The 1sσ level of NeLi¹²⁺ at R = 0.4 bohr

An electron in ℝ³ has H = −½Δ − 10/r_A − 3/r_B in atomic units, with A and B fixed 0.4 apart. In ξ = (r_A+r_B)/0.4 and η = (r_B−r_A)/0.4, 1sσ has axial angular momentum m = 0, no node in ξ and no node in η. We enclose the 1sσ eigenvalue E.

Bounds are rounded outwards (lower ones down, upper ones up). Gaps and percentages come from the printed numbers, unless stated otherwise.

At R = 0 the level is the 1s state of charge 13, at −169/2. At large R, 1sσ becomes A's n = 1 parabolic state with n₁ = 0, n₂ = 0, at −50. The multipole series −50 − 3/R estimates −57.500, without proof.

With E = −(25/2)p², 2r_Ar_B(H−E) splits into
X = −∂(ξ²−1)∂ + p²(ξ²−1) − 5.2ξ on ξ > 1 and Y = −∂(1−η²)∂ + p²(1−η²) − 2.8η on |η| < 1.
Let α be X's lowest eigenvalue, and β Y's lowest. Both grow with p, and they cancel at the p of 1sσ. So any p and λ with α ≥ λ ≥ −β prove E ≥ −(25/2)p², and the reverse inequalities prove the reverse.

For a lower bound take p = 2.15 and λ = −1.12, and put ν = 5.2/2p = 52/43 and x = 4.3(ξ−1). Expand in Laguerre functions, f = e^(−x/2) Σ cₖLₖ(x). X is the diagonal 8.6(k+1/2) − ν(ν−1) − 5.2, plus D†D with D = x d/dx + x/2 − 9/43. D†D is a sum of squares that link neighbouring k. Dropping the squares that reach k ≥ 2 can only lower X + 1.12. It leaves a diagonal tail ≥ 17.1 and this form, exact in the proof and rounded here:
−0.03311c₀² + 8.567c₁² + (0.2093c₀ + c₁)².
Gaussian elimination, here and below on the exact form, gives the pivots 0.0107 (c₀), 5.47 (c₁). Each negative one counts an eigenvalue under λ, and with no negative pivot, α ≥ −1.12.

On series Σ (2l+1)uₗPₗ(η) of Legendre polynomials, Y − 1.12 has the form Σ [(2l+1)(l²+l−3.92)uₗ² + 2.8(l+1)(uₗ−uₗ₊₁)² + 4.6225(l+1)(l+2)(uₗ−uₗ₊₂)²/(2l+3)]. Dropping the squares that reach l ≥ 6 leaves a tail ≥ 38.08 and this symmetric 6×6 band matrix:
l | diagonal | to l+1 | to l+2 | pivot
0 | 1.962 | −2.8 | −3.082 | 1.96
1 | 8.187 | −5.6 | −5.547 | 4.19
2 | 35.41 | −8.4 | −7.924 | 6.71
3 | 91.98 | −11.2 | −10.27 | 14.8
4 | 177.8 | −14 | – | 77.5
5 | 311.2 | – | – | 284
With no negative pivot, β ≥ 1.12 and E ≥ −(25/2)(2.15)² ≥ −57.79.

For an upper bound keep every square, but set the coefficients with k ≥ 2 or l ≥ 6 to zero, which can only raise α and β. At p = 2.14, λ = −1.13 and ν = 130/107, X + 1.13 gives
−0.05116c₀² + 8.509c₁² + (0.2150c₀ + c₁)² + (−0.7850c₁)²,
which is about −0.0049 at (c₀, c₁) = (1, 0), so α < −1.13. Y − 1.13 gives Σ [(2l+1)(l²+l−3.93)uₗ² + 2.8(l+1)(uₗ−uₗ₊₁)² + 4.5796(l+1)(l+2)(uₗ−uₗ₊₂)²/(2l+3)], which is about −2.8 at (u₀, u₁, u₂, u₃, u₄, u₅) = (21, 11, 4, 1, 0, 0). So β < 1.13 and E < −57.24.

Keeping N Laguerre and L Legendre terms, and tuning p, gives these bounds on E. The spreads are the distances between the two bounds on α, and on β, at the true p.
N | L | α spread | β spread | lower | upper | gap/(−E) | time
0 | 0 | – | – | −190 | none | – | 9 ms
2 | 2 | 0.0003 | 3 | −135 | −50 | 148% | 10 ms
2 | 4 | 0.0003 | 0.2 | −60.2 | −57.4 | 4.9% | 9 ms
2 | 6 | 0.0003 | 0.0008 | −57.602 | −57.587 | 0.026% | 10 ms
3 | 8 | 7×10⁻⁶ | 8×10⁻⁷ | −57.588721 | −57.588624 | 0.00017% | 7 ms
4 | 10 | 3×10⁻⁷ | 3×10⁻¹⁰ | −57.5886448 | −57.5886410 | 6.6×10⁻⁶% | 9 ms
The first row, with no squares, solves 2p + 2.6/p − 6.76/p² = 8. With long cuts but one whole group of squares omitted, the bound is −115 without p²(1−η²) (100% too low), −72.0 without 2.8(1−η) (25% too low) and −58.08 without D†D (0.85% too low). The estimate −57.500 was 0.15% too high.

Uncertified, the eigenfunctions of X and Y for 1sσ have ⟨ξ⟩ = 1.243, ⟨ξ²⟩ = 1.603, ⟨η⟩ = 0.733 and ⟨η²⟩ = 0.612. So ⟨1/r_A⟩ = 5(1.243 + 0.733)/(1.603 − 0.612) = 9.97, ⟨1/r_B⟩ = 5(1.243 − 0.733)/(1.603 − 0.612) = 2.57. Their unrounded values give ⟨−½Δ⟩ = 49.8 and, by the virial theorem, dE/dR = 19.

Changing B's charge at R = 0.4, cuts that reach a gap of 0.01% before rounding give:
Z_B | p | N | L | E
0 | 2.0 | 1 | 7 | [−50.001, −49.999]
0.75 | 2.0 | 2 | 7 | [−51.879, −51.877]
1.5 | 2.1 | 2 | 7 | [−53.769, −53.766]
2.25 | 2.1 | 2 | 7 | [−55.673, −55.669]
3 | 2.1 | 2 | 7 | [−57.593, −57.588]
3.75 | 2.2 | 2 | 7 | [−59.530, −59.524]
4.5 | 2.2 | 2 | 7 | [−61.490, −61.482]
The lowest m = 0 level is concave in Z_B, with slope −⟨1/r_B⟩, so the chords beside 3 prove 2.55 ≤ ⟨1/r_B⟩ ≤ 2.59.